Which of these steps are valid? Checking proposed lower bounds for the ³D° energy of V¹⁷⁺

In V¹⁷⁺, N = 6 electrons move around a fixed nucleus of charge Z = 23. In atomic units their nonrelativistic Hamiltonian is H = Σ h_i + Σ 1/r_ij, with h = −½∇² − Z/r and the second sum over the 15 pairs. We bound E, the lowest energy with total spin S = 1, orbital angular momentum L = 2 and odd parity, in the continuum and not just in a basis set. H conserves those and the z components of S and L, so we fix them all. States and levels of H always mean those of this sector. Working is shown rounded, but the final bounds have been verified in interval arithmetic from the exact integrals. Bounds on E are rounded outwards, and other bounds may be too. Some working uses unrounded values, so its last digits may not match, and a number printed as zero may only be small.

Shells and pairs
The levels of h are −Z²/2n², which is −264.5 for the K shell (1s) and −66.125 for the L shell (2s and 2p). Call everything orthogonal to them external, or X. There h ≥ −Z²/18 = −29.4. The lowest occupation of the shells is K²L⁴, with a one-electron energy of −(3/2)Z² = −793.5. Its only ³D° term comes from the configuration 1s² 2s 2p³. Call it Φ. Here are the hydrogenic pair states, with the mean number of pairs that Φ has in each.
pair | number | ⟨r₁₂⟩ | ⟨1/r₁₂⟩
1s² ¹S | 1 | 0.09511 | 14.38
1s2s ¹S | 1/2 | 0.2683 | 5.332
1s2s ³S | 3/2 | 0.2722 | 4.322
1s2p ¹P° | 3/2 | 0.2221 | 5.977
1s2p ³P° | 9/2 | 0.2340 | 5.192
2s² ¹S | 0 | 0.3680 | 3.459
2s2p ¹P° | 1/2 | 0.2925 | 4.402
2s2p ³P° | 5/2 | 0.3872 | 3.055
2p² ¹S | 0 | 0.2970 | 4.986
2p² ³P | 3/2 | 0.3139 | 3.773
2p² ¹D | 3/2 | 0.3071 | 4.259
The pairs 2s² ¹S and 2p² ¹S have the same symmetry. The element between them is 0.08207 for r₁₂.

The upper bound
Summed over the pairs, the repulsion is 14.38 + (1/2)·5.332 + (3/2)·4.322 + (3/2)·5.977 + (9/2)·5.192 + (1/2)·4.402 + (5/2)·3.055 + (3/2)·3.773 + (3/2)·4.259 = 77.7, so the hydrogenic state has the energy −715.8. With Z − q in place of Z in its orbitals, it has −(3/2)(Z² − q²) + 3.380(Z − q). That is least at q = 1.13, and gives E ≤ −717.6. Hydrogenic orbitals with the separate charges 22.6 for 1s, 21.5 for 2s and 20.3 for 2p, made orthogonal in order of n, give E ≤ −719.0.

A valid lower bound to start from
Bazley's inequality says that 1/r₁₂ ≥ Π(Π r₁₂ Π)⁻¹Π for any projector Π on pair states. For each pair we may choose Π according to where the other electrons are, since that commutes with everything that acts on the pair. Take Π to project on the KK, KL or LL pair states, whichever makes the number of K electrons 2. The resulting Hamiltonian conserves the occupation of the shells. With two K electrons, each pair within the K and L shells keeps a repulsion of 1/⟨r₁₂⟩. The exception is 2s² ¹S with 2p² ¹S, whose 2 × 2 matrix has to be inverted. That gives them 2.896 and 3.588, with −0.8000 between them. All other pairs keep nothing.

Φ keeps a repulsion of 10.51 + (1/2)·3.727 + (3/2)·3.673 + (3/2)·4.502 + (9/2)·4.274 + (1/2)·3.419 + (5/2)·2.582 + (3/2)·3.186 + (3/2)·3.256 = 61.7, which gives an energy of −731.8. Each other occupation that occurs in the sector has a floor under its energy.
occupation | one-electron energy ≥ | lowest term | repulsion kept | floor
K²L³X | −756.8 | 1s² 2s² 2p with 1s² 2p³ ²P° | 42.3 | −714.5
K²L²X² | −720.0 | 1s² 2s² with 1s² 2p² ¹S | 28.0 | −692.1
Of the remaining occupations that symmetry doesn't rule out, K²LX³ has the lowest floor, −665.4.
So −731.8 ≤ E ≤ −719.0. Here, as exercises, are some proposals for other steps that a proof might take. We set them knowing the answers, and any of them may be wrong on purpose. An operator inequality has to hold in every state, so one test function can refute it, but only an argument can confirm it.

Proposal 1
For the pair state ψ = 2p² ¹D, use 1/r₁₂ ≥ w|ψ⟩⟨ψ| with w = ⟨r₁₂⟩/⟨r₁₂²⟩.
Check: Here w = 0.3071/0.1134 = 2.71. The sharpest test is the function f = r₁₂ψ, for which the left side is ⟨f|1/r₁₂|f⟩ = ⟨r₁₂⟩ = 0.307 and the right side is w⟨r₁₂⟩² = 0.255. So the step is valid, and follows from Bazley's inequality, which keeps 1/0.3071 = 3.26.

Proposal 2
Suppose that an outer electron feels the screening potential 2.5/(r + 0.033). Make its levels exactly solvable, with 2.5/(r + 0.033) ≥ 1.5/r − 0.005/r².
Check: Multiplied by r²(r + 0.033), this says that 1.00r² − 0.0445r + 0.000165 ≥ 0. That needs 0.0445 to be at most 2√(1.00·0.000165) = 0.0257. So the step is false. At r = 0.0222 the two sides are 45.2 and 57.3.

Proposal 3
Carry our bound over to the same term of Cu²³⁺ by scaling, which gives −731.8·(29/23)² = −1163.5.
Check: With lengths in units of 1/Z, H/Z² is a fixed one-electron operator plus 1/Z times the repulsion. So E/Z² can only fall as Z rises, and a lower bound on it carries over to smaller charges only. A trial state for Cu²³⁺, with the charges 28.6 for 1s, 27.4 for 2s and 26.3 for 2p, made orthogonal in order of n, has the energy −1166.8. So the step is false.

Proposal 4
Replace the repulsion by a simpler function, with 1/r₁₂ ≥ 5.2 − 18r₁₂².
Check: The function 1/r + 18r² is least where r³ = 1/(2·18), or r = 0.303, and there it is 3/2r = 4.95. That has to be at least 5.2, so the step is false. Summed over the pairs of Φ, the right side has the mean 15·5.2 − 18·1.38 = 53.2, against the 61.7 that Bazley's inequality keeps.

Proposal 5
Use Onsager's inequality, Σ 1/r_ij ≥ Σ (w∗σ)(r_i) − ½∫σ(w∗σ) − Nw(0)/2 for any charge σ, with w(r) = 1/(r + 0.058).
Check: This w is at most 1/r. The argument also needs the w-energy of the electrons minus σ to be nonnegative, so the Fourier transform of w must be nonnegative. This w is the integral over t > 0 of exp(−0.058t) exp(−tr), and exp(−tr) has the transform 8πt/(k² + t²)². So the step is valid. Its last term costs 6·17.2/2 = 51.7, where the whole repulsion of Φ is 77.7.

Proposal 6
Give both ψ = 1s2s ¹S and the excited pair ψ′ = 1s3s ¹S some repulsion, with 1/r₁₂ ≥ 2.88|ψ⟩⟨ψ| + 1.4|ψ′⟩⟨ψ′|.
Check: The mean distances are 0.2683 and 0.5909, whose inverses are 3.73 and 1.69, so each term would be valid alone. But the two states have the same symmetry, and r₁₂ has an element of size 0.0791 between them. The sum is valid exactly if the 2 × 2 matrix of r₁₂ is at most diag(1/2.88, 1/1.4). The diagonal margins are 0.0789 and 0.123, and their geometric mean, 0.0987, has to be at least that element. So the step is valid. The second coefficient could go up to 1.49.